Jaynes–Cummings–Hubbard model on the chain at filling 2

Each site of the infinite chain holds any number of photons a, and one two-level atom with lowering operator σ, so that n = a†a + σ†σ counts excitations. A site has 2 neighbours.
H = −Σ_⟨ij⟩ K_ij + Σ u_i, with K_ij = a_i†a_j + h.c. and u = −60(a†σ + σ†a).
Bound e, the lowest energy per site at mean density ⟨n⟩ = 2.

Bounds and percentage ranges are rounded outwards (lower ends down, upper ends up), and the tail's coefficients down. Gaps and other percentages come from the printed numbers.

Anderson's bound writes H as a sum of overlapping cluster Hamiltonians h, each at least its lowest level. A chemical potential handles the density: replacing u by v = u + 23n shifts e by 46. Each h conserves N = Σ n, so small N can be diagonalized (levels at or near the minimum are rounded down, to certified floors). For the tail of large N, h is bounded by a sum of one-site floors, since ±K_ij ≤ n_i + n_j, and a tangent to the lower polariton, −60√n, gives u ≥ −247/4 − (3600/247)n.
A bond has h = −K₁₂ + ½(v₁ + v₂). For N = 0…6 the lowest levels are 0, −19.004, −37.083, −39.442, −40.4789, −40.047, −38.665. For whole n the floor is 3.2125n − 30.875 ≥ 3.2n − 30.875 on each end, so h ≥ 3.2N − 61.75, which is at least −39.35 from N = 7 on. So e ≥ −46 − 40.4789 ≥ −86.479.

For the star of bonds around a site, let h be 0.67u + 15.7n at the centre, plus the mean of 0.33u + 8.5n − K over its 2 neighbours. For N = 0…8 the lowest levels are 0, −24.51, −30.242, −35.894, −37.44, −37.84, −37.822, −37.343, −36.551, and none is below −35.509 from there to N = 18. For whole n the floor is 4.9348n − 41.3725 ≥ 1.3n − 41.3725 on the centre and 1.3451n − 10.189 ≥ 1.3n − 10.189 on each of 2 tips, so h ≥ 1.3N − 61.7505, which is at least −37.0505 from N = 19 on. The stars add up to H with u replaced by u + 24.2n, so e ≥ −48.4 − 37.84 ≥ −86.240.

Trial states bound e from above. The best Gutzwiller product of one-site states that was found has probabilities P(0), P(1), … ≈ <0.001, 0.193, 0.628, 0.166, 0.013, <0.001, … with |⟨a⟩| = 1.02 and |⟨σ⟩| = 0.36. From its unrounded amplitudes, on-site energy −83.683 and hopping −2.101 give e ≤ −85.784. Products of clusters of 2 sites, holding 1/2 of the bonds, give −85.863. Matrix-product states of bond dimension 2, 4, 8 and 12 give −85.958, −86.009, −86.013 and −86.014.

In the table, a cluster's bonds first have equal weights within a class, each with its share of its ends. Then each u, n and bond gets its own weight. The chemical potential is optimized for every entry. Sectors up to the listed N are certified one by one, on symmetric states, which hold the lowest level by Perron–Frobenius. An asterisk means that the tail's floor is reached, so a higher N could do better. Gaps from the reweighted bounds to −86.014 are relative to T = 2.13, the size of the hopping energy in the matrix-product state.
clusters | sites | N ≤ | states in the largest sector | e ≥ (equal) | e ≥ (reweighted) | gap | seconds
bonds | 2 | 18 | 37 | −86.479 | −86.479 | 22% | 0.1
stars | 3 | 17 | 596 | −86.243 | −86.222* | 9.8% | 2
4 consecutive sites | 4 | 30 | 36110 | −86.167 | −86.135* | 5.7% | 33
5 consecutive sites | 5 | 22 | 158028 | −86.665* | −86.126* | 5.3% | 140

For the 5 consecutive sites, leaving the weights of n, of u or of the bonds unoptimized gives −86.131, −86.127 or −86.131. With all weights free, also making equivalent sites agree on every P(n) up to n = 5 gives −86.090. Thus −86.090 ≤ e ≤ −86.014, and the Gutzwiller bound is too high by 10% to 15% of T.

With the hopping scaled by s, using reweighted stars:
s | e ≥ | Gutzwiller e ≤
1/4 | −84.944 | −84.852
1/2 | −85.233 | −84.925
3/4 | −85.682 | −85.293
5/4 | −86.813 | −86.332
3/2 | −87.433 | −86.912
2 | −88.727 | −88.132
As e is concave in s, the true hopping energy at s = 1 is at least (−88.727 + 86.014)/1 = −2.713 and at most (−86.014 + 85.233)/0.5 = −1.562.